Which importance score picks the best cubic operators

Example 1: ZnH₄²⁻ (singlet), in 6-31G

ZnH₄²⁻, square planar at the metal. Its nuclei are fixed at these points, in Å:
Zn 0 0 0
H2 1.58 0 0
H3 −1.58 0 0
H4 0 1.58 0
H5 0 −1.58 0
We keep 18 electrons in 26 localized RHF/6-31G orbitals, and freeze 18 core electrons. Filled in Hartree–Fock: 1 = dyz(Zn), 2 = dxz(Zn), 3 = dx²−y²(Zn), 4 = dz²(Zn), 5 = dxy(Zn), 6 = σ(Zn–H2), 7 = σ(Zn–H3), 8 = σ(Zn–H4), 9 = σ(Zn–H5). Empty: 10 = pz(Zn), 11 = σ*(H2–Zn–H3), 12 = σ*(Zn–H4), 13 = σ*(Zn–H5). Outer (empty, and beyond the valence shells): 14–22 = s, px, py, pz, dxy, dyz, dz², dxz, dx²−y² on Zn; 23 = s on H2; 24 = s on H3; 25 = s on H4; 26 = s on H5.

H is the Hamiltonian in these orbitals, defined by its integrals rounded to doubles, and E₀ is its lowest singlet energy, in this finite basis and not the continuum. Energies are in millihartree, measured from the Hartree–Fock energy, rounded to −1779.36648 hartree. Hartree–Fock means the solution that our iterations reach, which need not be the lowest. Bounds are proved, rounding errors included, and other numbers are only computed. The bounds are rounded outwards, and the windows between them come from the printed numbers. A solve can stop short of its optimum, usually by under 0.1 millihartree, so two solves of the same program can differ slightly.

A lower bound L comes from a semidefinite program that writes H − L as a sum of squares, plus terms that vanish at this electron number and spin. The P, Q and G conditions supply the squares O†O in which O is a sum of terms a_p a_q (P), of terms a†_p a†_q (Q), or of terms a†_p a_q and a constant (G). The T2′ condition supplies (C + u)†(C + u) + (C + v)(C + v)†, whose three-body parts cancel. Here C is a sum of cubic terms a†_p a_q a_r, and u and v are sums of single annihilators. We use the doublet part of T2′, in which C has spin ½ and is a sum of terms E_pq a_r, where E_pq = a†_p↑ a_q↑ + a†_p↓ a_q↓. The dual program minimizes the energy over one- and two-electron density matrices that give the vanishing terms a zero mean and no allowed square a negative one. No real state need have these relaxed density matrices. A square's mean is a quadratic form in its coefficients, so each condition says that this form's matrix has no negative eigenvalue. To write it, we normal-order the terms with respect to Hartree–Fock, and count distinct products of spin-orbital operators as orthonormal.

An upper bound comes from a trial state, for which we try two or more choices of orbitals and starting point, suggested by a rough solve with T2′, and keep the most promising. Apart from the bound, we compute the state's second-order perturbation correction, from a random sample of its terms if there are too many to sum.

A selected-CI trial state of about 1 million determinants in natural orbitals gives E₀ ≤ −263.9, and second-order perturbation theory would lower its energy by 3.0. P, Q and G give E₀ ≥ −337.2, so the window between the bounds is 73.3 wide.

The whole T2′ matrix has rows for 26³ = 17576 index triples pqr. It gives E₀ ≥ −269.7, a window of 5.8. We now start from no triples, and add them in batches. In each round every score below proposes the remaining triples that it ranks highest, we solve with each proposal, and we keep the one that gains most. The batches' sizes are drawn at random, first as 2% to 4% of all triples and then as 45% to 90% of those that we have, and rounded to one figure. We stop once we have 97% of the whole matrix's gain, or when the next batch, before rounding, would take us past 70% of its triples. The triples pqr and prq go together, with the larger of their scores. We work out the scores with energies in hartree, and add 10⁻⁷ d_p d_q d_r to break ties. Here d_p is how far the trial state's occupation of p lies from Hartree–Fock's, and Γ_ps,qr = Σ_στ ⟨a†_pσ a†_sτ a_rτ a_qσ⟩ is the two-electron density matrix.
- occupied annihilators: how many of q and r are occupied in Hartree–Fock.
- integrals: the sum of (pq|sr)² over s ≠ r.
- relaxed Γ: the sum of Γ_ps,qr² over s in the present relaxed density matrices, for p and s different from q and r.
- trial Γ: the sum of Γ_ps,qr² over s in the trial state, for p and s different from q and r.
- discrepancy: the sum over s of the squared difference between the present relaxed Γ_ps,qr and the trial state's.
- eigenvectors: the squared coefficient of the triple in the ten lowest eigenvectors of the whole T2′ matrix at the present relaxed density matrices, each weighted by the size of its eigenvalue, and averaged over pqr and prq.

In order of the orbitals, d = 0.010, 0.010, 0.102, 0.015, 0.010, 0.262, 0.262, 0.262, 0.262, 0.861, 0.029, 0.034, 0.034, 0.013, 0.010, 0.010, 0.142, 0.009, 0.009, 0.009, 0.009, 0.009, 0.005, 0.005, 0.005, 0.005.

Before trying a change, we find the lowest and the fifth-lowest eigenvalue of the enlarged T2′ matrix at the present relaxed density matrices, in thousandths. A negative eigenvalue is a violation, and any above −0.05 is shown as 0. For each proposal we also give its two highest triples, and its commonest patterns. A pattern such as e†ff says that p is an empty valence orbital and q and r are filled, and o is outer.

Round 1, with a batch of at most 400 triples.
score | highest triples | patterns | lowest eigenvalue | fifth
occupied annihilators | (10,9,9) (10,9,7) | f†ff 55%, e†ff 34%, o†ff 10% | −8.7 | −3.6
integrals | (3,22,3) (4,4,4) | f†fo 24%, o†fo 24%, f†ff 12% | −0.9 | −0.7
relaxed Γ | (17,10,7) (17,10,8) | o†ff 21%, f†oo 19%, f†fe 17% | −10.3 | −2.9
trial Γ | (17,10,9) (17,10,6) | f†fe 21%, f†oo 19%, o†ff 18% | −10.0 | −3.0
discrepancy | (3,4,3) (4,4,3) | f†ff 27%, f†fe 15%, o†ff 13% | −11.7 | −1.8
eigenvectors | (6,6,6) (9,9,9) | f†ff 33%, f†fe 24% | −17.3 | −6.1
Gains (here and below, from the unrounded bounds), largest first: eigenvectors 4.7, discrepancy 2.9, relaxed Γ 2.3, trial Γ 2.1, occupied annihilators 1.7, integrals 0.75.
The best proposal makes 400 triples and gives E₀ ≥ −332.4, a window of 68.5.

Round 2, with a batch of at most 300 triples.
score | highest triples | patterns | lowest eigenvalue | fifth
occupied annihilators | (10,9,9) (10,7,7) | f†ff 47%, e†ff 39%, o†ff 14% | −6.7 | −1.9
integrals | (3,22,3) (4,4,4) | f†fo 27%, o†fo 23%, f†ff 15% | −4.8 | −1.9
relaxed Γ | (9,17,7) (9,17,6) | o†ff 29%, f†oo 26%, f†fo 13% | −8.3 | −4.0
trial Γ | (6,17,8) (9,17,6) | f†oo 26%, o†ff 24%, f†fe 15% | −6.0 | −3.4
discrepancy | (3,4,3) (4,4,3) | o†ff 19%, f†fo 17%, f†ff 16% | −10.6 | −3.6
eigenvectors | (10,10,4) (3,3,3) | f†ff 15%, o†fo 12%, f†fe 10% | −10.4 | −4.2
Gains, largest first: relaxed Γ 5.7, trial Γ 5.0, eigenvectors 4.7, discrepancy 3.9, integrals 3.5, occupied annihilators 1.9.
The best proposal makes 700 triples and gives E₀ ≥ −326.7, a window of 62.8.

Round 3, with a batch of at most 500 triples.
score | highest triples | patterns | lowest eigenvalue | fifth
occupied annihilators | (10,9,9) (10,7,7) | f†ff 48%, o†ff 35%, e†ff 17% | −5.7 | −3.5
integrals | (3,22,3) (4,4,4) | f†fo 28%, o†fo 24%, o†oo 17% | −4.8 | −2.9
relaxed Γ | (14,4,3) (2,17,15) | o†ff 27%, f†eo 16%, f†fo 14% | −12.5 | −5.9
trial Γ | (12,17,8) (13,17,9) | f†fo 24%, o†ff 16%, f†eo 15% | −7.3 | −4.4
discrepancy | (3,4,3) (4,4,3) | o†ff 26%, f†fo 13%, f†ff 12% | −9.8 | −6.1
eigenvectors | (10,10,4) (3,3,3) | o†fo 14%, f†ff 14%, f†fe 11% | −13.8 | −7.2
Gains, largest first: discrepancy 10.5, integrals 9.6, relaxed Γ 9.2, eigenvectors 8.5, trial Γ 7.0, occupied annihilators 6.5.
The best proposal makes 1199 triples and gives E₀ ≥ −316.2, a window of 52.3.

Round 4, with a batch of at most 600 triples.
score | highest triples | patterns | lowest eigenvalue | fifth
occupied annihilators | (10,9,9) (10,7,7) | f†ff 47%, o†ff 40%, e†ff 14% | −5.2 | −3.7
integrals | (3,22,3) (5,5,5) | f†fo 27%, o†fo 23%, o†oo 22% | −3.7 | −2.6
relaxed Γ | (15,6,3) (15,7,6) | f†eo 24%, o†ff 22%, f†oo 16% | −13.7 | −5.5
trial Γ | (12,17,8) (13,17,9) | f†fo 31%, f†eo 16% | −7.1 | −4.2
discrepancy | (10,21,18) (10,19,18) | o†ff 26%, f†eo 16%, f†oo 12% | −6.4 | −4.7
eigenvectors | (14,10,10) (10,21,10) | o†fo 19%, f†fo 15%, o†eo 13% | −12.6 | −4.9
Gains, largest first: relaxed Γ 11.4, discrepancy 9.8, integrals 8.9, eigenvectors 7.7, trial Γ 7.5, occupied annihilators 6.1.
The best proposal makes 1799 triples and gives E₀ ≥ −304.8, a window of 40.9.

Round 5, with a batch of at most 1000 triples.
score | highest triples | patterns | lowest eigenvalue | fifth
occupied annihilators | (10,9,3) (10,7,3) | f†ff 46%, o†ff 40%, e†ff 13% | −4.2 | −2.0
integrals | (3,22,3) (5,5,5) | o†oo 23%, f†fo 23%, o†fo 18% | −4.6 | −3.0
relaxed Γ | (2,19,15) (15,9,2) | f†fo 19%, o†ff 19%, f†oo 16% | −4.7 | −3.9
trial Γ | (24,10,7) (23,10,6) | f†fo 30%, f†eo 15%, f†oo 14% | −4.2 | −2.9
discrepancy | (2,19,15) (15,8,2) | o†ff 24%, f†oo 16%, f†ff 15% | −5.4 | −3.6
eigenvectors | (10,10,2) (10,10,5) | o†fo 22%, f†ff 12%, f†fo 11% | −8.3 | −5.2
Gains, largest first: integrals 12.0, relaxed Γ 11.3, discrepancy 10.2, eigenvectors 8.1, trial Γ 7.5, occupied annihilators 6.2.
The best proposal makes 2799 triples and gives E₀ ≥ −292.8, a window of 28.9.

Round 6, with a batch of at most 1000 triples.
score | highest triples | patterns | lowest eigenvalue | fifth
occupied annihilators | (10,9,3) (10,7,3) | f†ff 46%, o†ff 41%, e†ff 13% | −4.3 | −1.1
integrals | (7,26,7) (6,26,6) | o†oo 23%, o†eo 19% | −4.1 | −1.4
relaxed Γ | (2,19,15) (15,9,2) | o†ff 20%, f†fo 17%, f†oo 17% | −4.0 | −2.2
trial Γ | (24,10,7) (23,10,6) | f†fo 26%, f†oo 17%, f†eo 15% | −2.3 | −1.6
discrepancy | (2,19,15) (15,8,2) | o†ff 27%, f†oo 21%, f†eo 13% | −4.1 | −2.2
eigenvectors | (10,10,2) (10,10,1) | o†fo 21%, o†eo 12%, f†ff 12% | −5.3 | −3.0
Gains, largest first: relaxed Γ 8.6, discrepancy 8.2, trial Γ 6.4, occupied annihilators 5.3, integrals 5.0, eigenvectors 4.8.
The best proposal makes 3798 triples and gives E₀ ≥ −284.2, a window of 20.3.

Round 7, with a batch of at most 3000 triples.
score | highest triples | patterns | lowest eigenvalue | fifth
occupied annihilators | (10,9,3) (10,7,3) | o†ff 17%, e†fo 17%, o†fe 15% | −3.4 | −2.6
integrals | (7,26,7) (6,26,6) | o†fo 18%, o†oo 18%, o†eo 16% | −4.8 | −2.5
relaxed Γ | (11,7,2) (11,5,3) | f†oo 26%, o†ff 12%, f†eo 12% | −4.6 | −2.5
trial Γ | (24,17,7) (23,17,6) | f†oo 23%, f†eo 13%, f†fo 13% | −2.9 | −2.4
discrepancy | (9,9,5) (8,8,5) | f†oo 21%, o†ff 12% | −5.0 | −3.1
eigenvectors | (10,10,2) (10,10,1) | o†fo 21%, o†eo 11%, o†fe 10% | −5.9 | −3.8
Gains, largest first: discrepancy 9.3, relaxed Γ 8.9, trial Γ 8.6, occupied annihilators 8.5, integrals 7.8, eigenvectors 7.2.
The best proposal makes 6798 triples and gives E₀ ≥ −274.9, a window of 11.0.

So 39% of the triples gain 62.3 of the possible 67.5, or 92%.

Example 2: hydrogen peroxide with its O1–O2 bond stretched to 1.65 Å, in 6-31G

The definitions and methods carry over from above, with every symbol now referring to this example.

Hydrogen peroxide (H₂O₂, SMILES OO, with its heavy atoms numbered from the left), with its O1–O2 bond stretched from 1.42 to 1.65 Å. Its nuclei are fixed at these points, in Å:
O1 0.167 0.808 0
O2 −0.167 −0.808 0
H3 −0.716 1.197 0
H4 0.716 −1.197 0
We keep 14 electrons in 20 localized RHF/6-31G orbitals, and freeze 4 core electrons. Filled in Hartree–Fock: 1 = sp(O1), 2 = pz(O1), 3 = σ(O1–O2), 4 = σ(O1–H3), 5 = sp(O2), 6 = pz(O2), 7 = σ(O2–H4). Empty: 8 = σ*(O1–O2), 9 = σ*(O1–H3), 10 = σ*(O2–H4). Outer (empty, and beyond the valence shells): 11–14 = s, px, py, pz on O1; 15–18 = s, px, py, pz on O2; 19 = s on H3; 20 = s on H4.

Energies are in millihartree, measured from the Hartree–Fock energy, rounded to −150.69236 hartree.

A selected-CI trial state of about 1 million determinants in localized orbitals gives E₀ ≤ −288.8, and second-order perturbation theory would lower its energy by 0.29. P, Q and G give E₀ ≥ −341.4, so the window between the bounds is 52.6 wide.

The whole T2′ matrix has rows for 20³ = 8000 index triples pqr. It gives E₀ ≥ −290.8, a window of 2.0. We now start from no triples, and add them in batches.
- occupied indices: how many of p, q and r are occupied in Hartree–Fock.
- amplitudes: the sum over s of the squared first-order amplitude (pq|sr)/(|f_p − f_q| + |f_s − f_r|), with f the diagonal of the spin-averaged Fock matrix, when q and r are occupied and p and s empty or the reverse.
- random: a random number.

In order of the orbitals, d = 0.024, 0.021, 0.131, 0.028, 0.024, 0.021, 0.028, 0.141, 0.026, 0.026, 0.008, 0.009, 0.006, 0.018, 0.008, 0.009, 0.006, 0.018, 0.002, 0.002.

Round 1, with a batch of at most 200 triples.
score | highest triples | patterns | lowest eigenvalue | fifth
occupied indices | (3,3,3) (3,7,3) | f†ff 100% | −0.3 | 0
occupied annihilators | (8,3,3) (3,3,3) | f†ff 56%, e†ff 36% | 0 | 0
integrals | (3,8,8) (8,8,3) | f†fo 24%, f†ff 19%, o†eo 16% | −2.6 | −0.8
amplitudes | (8,3,3) (3,8,8) | o†ff 30%, f†eo 26%, f†oo 18% | −3.0 | −1.3
discrepancy | (6,6,2) (2,6,2) | f†ff 35%, e†ff 24%, f†eo 10% | −1.9 | 0
eigenvectors | (3,8,8) (8,3,3) | f†ff 36%, f†fe 31%, e†fe 11% | −4.9 | −2.3
random | (8,13,10) (3,19,1) | o†oo 14%, f†fo 13%, e†fo 11% | 0 | 0
Gains (here and below, from the unrounded bounds), largest first: amplitudes 1.3, eigenvectors 1.2, integrals 0.30, discrepancy 0.04, occupied indices 0.00, occupied annihilators 0.00, random 0.00.
The best proposal makes 200 triples and gives E₀ ≥ −340.2, a window of 51.4.

Round 2, with a batch of at most 100 triples.
score | highest triples | patterns | lowest eigenvalue | fifth
occupied indices | (3,3,3) (3,7,3) | f†ff 100% | −1.8 | −0.5
occupied annihilators | (3,3,3) (3,7,3) | f†ff 58%, e†ff 36% | −1.7 | −0.7
integrals | (8,8,3) (1,8,1) | f†ff 30%, f†fo 30%, f†fe 26% | −6.7 | −1.8
amplitudes | (12,4,2) (16,7,6) | f†oo 42%, o†ff 26%, f†eo 16% | −3.7 | −1.5
discrepancy | (2,6,2) (6,6,2) | f†ff 54%, f†fe 14%, e†fe 14% | −6.8 | −2.0
eigenvectors | (8,8,8) (8,8,3) | f†ff 37%, f†fe 34%, e†fe 18% | −8.1 | −2.6
random | (9,10,7) (5,13,6) | o†fo 18%, o†ff 15%, f†fo 12% | −0.7 | −0.2
Gains, largest first: eigenvectors 5.0, amplitudes 4.5, integrals 4.4, discrepancy 2.7, occupied annihilators 1.5, occupied indices 0.58, random 0.40.
The best proposal makes 300 triples and gives E₀ ≥ −335.2, a window of 46.4.

Round 3, with a batch of at most 200 triples.
score | highest triples | patterns | lowest eigenvalue | fifth
occupied indices | (3,7,3) (7,3,3) | f†ff 100% | −2.7 | −1.4
occupied annihilators | (3,7,3) (7,3,3) | f†ff 59%, e†ff 27%, o†ff 14% | −2.8 | −1.3
integrals | (1,8,1) (5,8,5) | f†fo 28%, o†fo 18%, o†eo 18% | −3.0 | −1.1
amplitudes | (12,4,2) (16,7,6) | f†oo 30%, o†ff 29%, f†eo 24% | −5.3 | −2.5
discrepancy | (7,8,7) (4,8,4) | f†ff 33%, f†eo 22%, e†ff 16% | −4.8 | −2.2
eigenvectors | (3,8,1) (3,8,5) | f†ff 33%, f†fe 17%, f†fo 14% | −4.5 | −2.8
random | (13,16,2) (6,5,1) | o†fo 19%, o†oo 15%, e†fo 12% | −1.6 | −0.6
Gains, largest first: amplitudes 11.6, discrepancy 5.9, eigenvectors 4.4, integrals 4.2, occupied annihilators 3.1, occupied indices 1.7, random 1.6.
The best proposal makes 500 triples and gives E₀ ≥ −323.6, a window of 34.8.

Round 4, with a batch of at most 200 triples.
score | highest triples | patterns | lowest eigenvalue | fifth
occupied indices | (3,7,3) (7,3,3) | f†ff 100% | −2.9 | −1.4
occupied annihilators | (3,7,3) (7,3,3) | f†ff 60%, o†ff 21%, e†ff 19% | −2.8 | −1.2
integrals | (1,8,1) (5,8,5) | f†fo 28%, o†fo 18%, o†eo 18% | −3.4 | −1.3
amplitudes | (2,17,14) (6,18,13) | f†eo 34%, o†ff 30%, f†oo 29% | −1.0 | −0.7
discrepancy | (7,8,7) (4,8,4) | f†ff 36%, o†ff 22%, f†oo 12% | −3.1 | −2.0
eigenvectors | (8,18,8) (8,14,8) | f†ff 33%, f†fe 19%, f†fo 12% | −5.7 | −3.2
random | (16,19,11) (13,20,8) | o†oo 14%, f†fo 13%, o†fo 13% | −1.1 | −0.4
Gains, largest first: eigenvectors 6.2, integrals 6.0, discrepancy 4.0, occupied annihilators 2.8, amplitudes 2.7, occupied indices 2.4, random 1.1.
The best proposal makes 699 triples and gives E₀ ≥ −317.4, a window of 28.6.

Round 5, with a batch of at most 400 triples.
score | highest triples | patterns | lowest eigenvalue | fifth
occupied indices | (5,3,3) (1,3,3) | f†ff 60%, f†fe 24% | −1.5 | −1.1
occupied annihilators | (5,3,3) (1,3,3) | f†ff 57%, e†ff 22%, o†ff 21% | −1.8 | −1.2
integrals | (1,11,1) (5,15,5) | o†fo 22%, f†fo 21%, o†oo 14% | −2.4 | −1.5
amplitudes | (2,17,14) (6,18,13) | f†oo 30%, f†eo 29%, o†ff 29% | −1.7 | −1.1
discrepancy | (3,6,3) (3,3,2) | o†ff 31%, f†oo 26%, f†eo 14% | −3.0 | −1.7
eigenvectors | (2,6,1) (16,16,8) | o†fo 19%, f†fo 17%, f†ff 14% | −4.2 | −2.6
random | (3,18,16) (13,17,16) | o†fo 22%, f†fo 13%, o†oo 12% | −1.0 | −0.7
Gains, largest first: integrals 9.4, eigenvectors 8.7, discrepancy 6.5, amplitudes 5.1, occupied annihilators 3.7, occupied indices 2.4, random 2.4.
The best proposal makes 1099 triples and gives E₀ ≥ −308.0, a window of 19.2.

Round 6, with a batch of at most 700 triples.
score | highest triples | patterns | lowest eigenvalue | fifth
occupied indices | (5,3,3) (1,3,3) | f†ff 32%, f†fo 26%, f†fe 23% | −1.5 | −1.2
occupied annihilators | (5,3,3) (1,3,3) | o†ff 53%, f†ff 32%, e†ff 13% | −2.3 | −1.6
integrals | (8,12,3) (8,16,3) | o†fo 17%, f†fo 17%, o†oo 14% | −1.7 | −1.4
amplitudes | (2,17,14) (6,18,13) | f†oo 33%, o†ff 29%, f†eo 27% | −1.6 | −1.4
discrepancy | (8,6,2) (9,5,1) | f†oo 32%, o†ff 30%, f†eo 21% | −2.6 | −1.5
eigenvectors | (2,6,4) (1,6,1) | o†fo 24%, f†ff 17%, f†fo 12% | −2.5 | −2.0
random | (20,13,1) (8,19,13) | o†fo 18%, o†oo 13%, f†fo 11% | −0.9 | −0.7
Gains, largest first: occupied annihilators 7.5, amplitudes 7.5, discrepancy 7.2, integrals 6.3, eigenvectors 6.2, occupied indices 4.3, random 2.5.
The best proposal makes 1799 triples and gives E₀ ≥ −300.5, a window of 11.7.

Round 7, with a batch of at most 1000 triples.
score | highest triples | patterns | lowest eigenvalue | fifth
occupied indices | (4,8,7) (7,8,4) | f†fo 79%, f†fe 21% | −0.7 | −0.4
occupied annihilators | (11,8,3) (15,8,3) | f†fo 30%, f†fe 21%, o†fe 16% | −2.5 | −1.1
integrals | (8,17,5) (17,8,5) | o†fo 17%, o†oo 16%, f†fo 16% | −1.7 | −1.4
amplitudes | (2,17,14) (6,18,13) | f†oo 60%, f†eo 32% | −0.9 | −0.5
discrepancy | (14,8,6) (18,8,2) | f†oo 18%, f†eo 17%, o†fe 14% | −2.7 | −1.3
eigenvectors | (13,18,13) (17,17,14) | o†fo 36%, e†fo 13%, o†oo 11% | −2.7 | −1.7
random | (10,14,6) (11,12,9) | o†fo 24%, o†oo 16%, f†fo 14% | −1.1 | −0.7
Gains, largest first: eigenvectors 6.3, integrals 6.1, discrepancy 5.6, occupied annihilators 4.5, amplitudes 2.4, random 2.3, occupied indices 1.8.
The best proposal makes 2798 triples and gives E₀ ≥ −294.2, a window of 5.4.

Round 8, with a batch of at most 2000 triples.
score | highest triples | patterns | lowest eigenvalue | fifth
occupied indices | (4,8,7) (7,8,4) | f†fo 40%, f†eo 13%, o†fe 11% | −0.6 | −0.4
occupied annihilators | (4,8,7) (7,8,4) | f†fo 38%, o†fo 24%, o†fe 14% | −0.6 | −0.4
integrals | (14,11,11) (18,15,15) | o†oo 20%, f†fo 16%, o†fo 16% | −0.7 | −0.6
amplitudes | (2,17,14) (6,18,13) | f†oo 30%, f†eo 16%, f†fo 15% | −0.7 | −0.5
discrepancy | (5,10,9) (1,10,9) | f†oo 22%, f†fo 14%, f†eo 14% | −0.8 | −0.7
eigenvectors | (19,13,8) (20,17,8) | o†fo 32%, o†oo 19%, o†eo 14% | −0.7 | −0.5
random | (1,18,11) (5,14,3) | o†fo 20%, f†fo 16%, o†oo 15% | −0.4 | −0.3
Gains, largest first: discrepancy 2.9, integrals 2.6, amplitudes 2.6, occupied indices 2.3, eigenvectors 2.0, occupied annihilators 1.9, random 1.5.
The best proposal makes 4798 triples and gives E₀ ≥ −291.3, a window of 2.5.

So 60% of the triples gain 50.1 of the possible 50.6, or 99%.